An organic radical with 9 nuclei, in a field

An electron spin 1/2 has H = 50 Sᶻ + Σ A S·I (model values, MHz) with 2 × ²H (I = 1, A = 6), 6 × ¹H (I = 1/2, A = 1) and 1 × ¹³C (I = 1/2, A = −20). Bound the lowest energy E at M = Sᶻ + Σ Iᶻ = −4, 0 and 2.

Bounds are rounded outwards (lower ones down, upper ones up), and the pieces' minima and the coefficients in Hψ/ψ are rounded down. Gains and percentages come from the printed bounds.

A star of bonds has no sign problem, so by Perron–Frobenius each group's total spin K is maximal in the lowest state, K = (2, 3, 1/2). Give each a piece A S·K + βSᶻ − μm, with m = Sᶻ + Kᶻ. These sum to H − μM if Σβ = 50 + 2μ, and then E ≥ μM + the sum of their minima. Their lower Breit–Rabi levels are −A/4 − μm − ½√(A²(K+½)² + 2Aβm + β²), or AK/2 ± β/2 − μm in the stretched states m = ±(K+½). With μ = 0, β = (42, 8, 0) gives E ≥ −27.697 − 5.641 − 5.000 = −38.338 at every M.

Barta's bound is E ≥ min Hψ/ψ for any ψ > 0, with the off-diagonal elements made negative. View a group as 2K qubits with n up, and take ψ = Π zⁿ. To the diagonal energy, flip-flops add −Σ|A|z(2K − n)/2 with the electron up, and −Σ|A|n/(2z) with it down.

M = −4. The basis state Sᶻ = −1/2, Kᶻ = (0, −3, −1/2) gives E ≤ −(50 − 1×3 + 20×1/2)/2 = −28.5. With μ = −3 the minima are:
  A = 6, β = 48.7, at m = −1/2: −1.5 − 1.5 − ½√(15² − 292.2 + 48.7²) ≥ −27.003
  A = 1, β = 0.6, at m = −7/2 (stretched): 1.5 − 0.3 − 10.5 ≥ −9.300
  A = −20, β = −5.3, at m = −1 (stretched): −5 + 2.65 − 3 ≥ −5.350
So E ≥ −27.003 − 9.300 − 5.350 + 12 = −29.653. With z = (3.5, 0.15, 1), Hψ/ψ is at least:
  electron up, Σn = 1: −29.95 + 13.5n₁ + 0.575n₂, least at (0, 0, 1): −29.95
  electron down, Σn = 2: −22.5 − 3.858n₁ − 3.834n₂, least at (2, 0, 0): −30.216
So E ≥ −30.216 by Barta. Diagonalizing 8 states certifies [−29.64673, −29.64672], with ⟨Kᶻ⟩ ≈ (−0.04, −3.00, −0.49).

M = 0. The basis state Sᶻ = −1/2, Kᶻ = (2, −1, −1/2) gives E ≤ −(50 + 6×2 − 1×1 + 20×1/2)/2 = −35.5. With μ = −0.52 the minima are:
  A = 6, β = 35.96, at m = 3/2: −1.5 + 0.78 − ½√(15² + 647.28 + 35.96²) ≥ −23.987
  A = 1, β = 14, at m = −1/2: −0.25 − 0.26 − ½√(3.5² − 14 + 14²) ≥ −7.479
  A = −20, β = −1, at m = −1 (stretched): −5 + 0.5 − 0.52 ≥ −5.020
So E ≥ −23.987 − 7.479 − 5.020 = −36.486. With z = (4.1, 4.1, 1), Hψ/ψ is at least:
  electron up, Σn = 5: −49 + 15.3n₁ + 2.55n₂, least at (0, 4, 1): −38.8
  electron down, Σn = 6: −22.5 − 3.732n₁ − 0.622n₂, least at (4, 2, 0): −38.672
So E ≥ −38.8 by Barta. Diagonalizing 20 states certifies [−36.14768, −36.14767], with ⟨Kᶻ⟩ ≈ (1.98, −0.99, −0.49).

M = 2. The basis state Sᶻ = −1/2, Kᶻ = (2, 1, −1/2) gives E ≤ −(50 + 6×2 + 1×1 + 20×1/2)/2 = −36.5. With μ = −0.45 the minima are:
  A = 6, β = 37.38, at m = 3/2: −1.5 + 0.675 − ½√(15² + 672.84 + 37.38²) ≥ −24.779
  A = 1, β = 12.6, at m = 1/2: −0.25 + 0.225 − ½√(3.5² + 12.6 + 12.6²) ≥ −6.801
  A = −20, β = −0.88, at m = −1 (stretched): −5 + 0.44 − 0.45 ≥ −5.010
So E ≥ −24.779 − 6.801 − 5.010 − 0.9 = −37.49. With z = (4.56, 32.3, 1), Hψ/ψ is at least:
  electron up, Σn = 7: −139.12 + 16.68n₁ + 16.65n₂, least at (0, 6, 1): −39.22
  electron down, Σn = 8: −22.5 − 3.658n₁ − 0.516n₂, least at (4, 4, 0): −39.196
So E ≥ −39.22 by Barta. Diagonalizing 16 states certifies [−37.13237, −37.13236], with ⟨Kᶻ⟩ ≈ (1.98, 1.00, −0.49).

Each bound's distance from the upper end of E's enclosure, relative to that end's gain below the basis state. The last two bounds optimize a log ψ that is quadratic in the n's:
M | gain | pieces | Barta | quadratic, lower | quadratic, upper
−4 | 1.14672 | 0.55% | 50% | −29.64673 (<0.01%) | −29.64672 (<0.01%)
0 | 0.64767 | 52% | 410% | −36.292 (22%) | −36.14735 (0.049%)
2 | 0.63236 | 57% | 330% | −37.247 (18%) | −37.13206 (0.047%)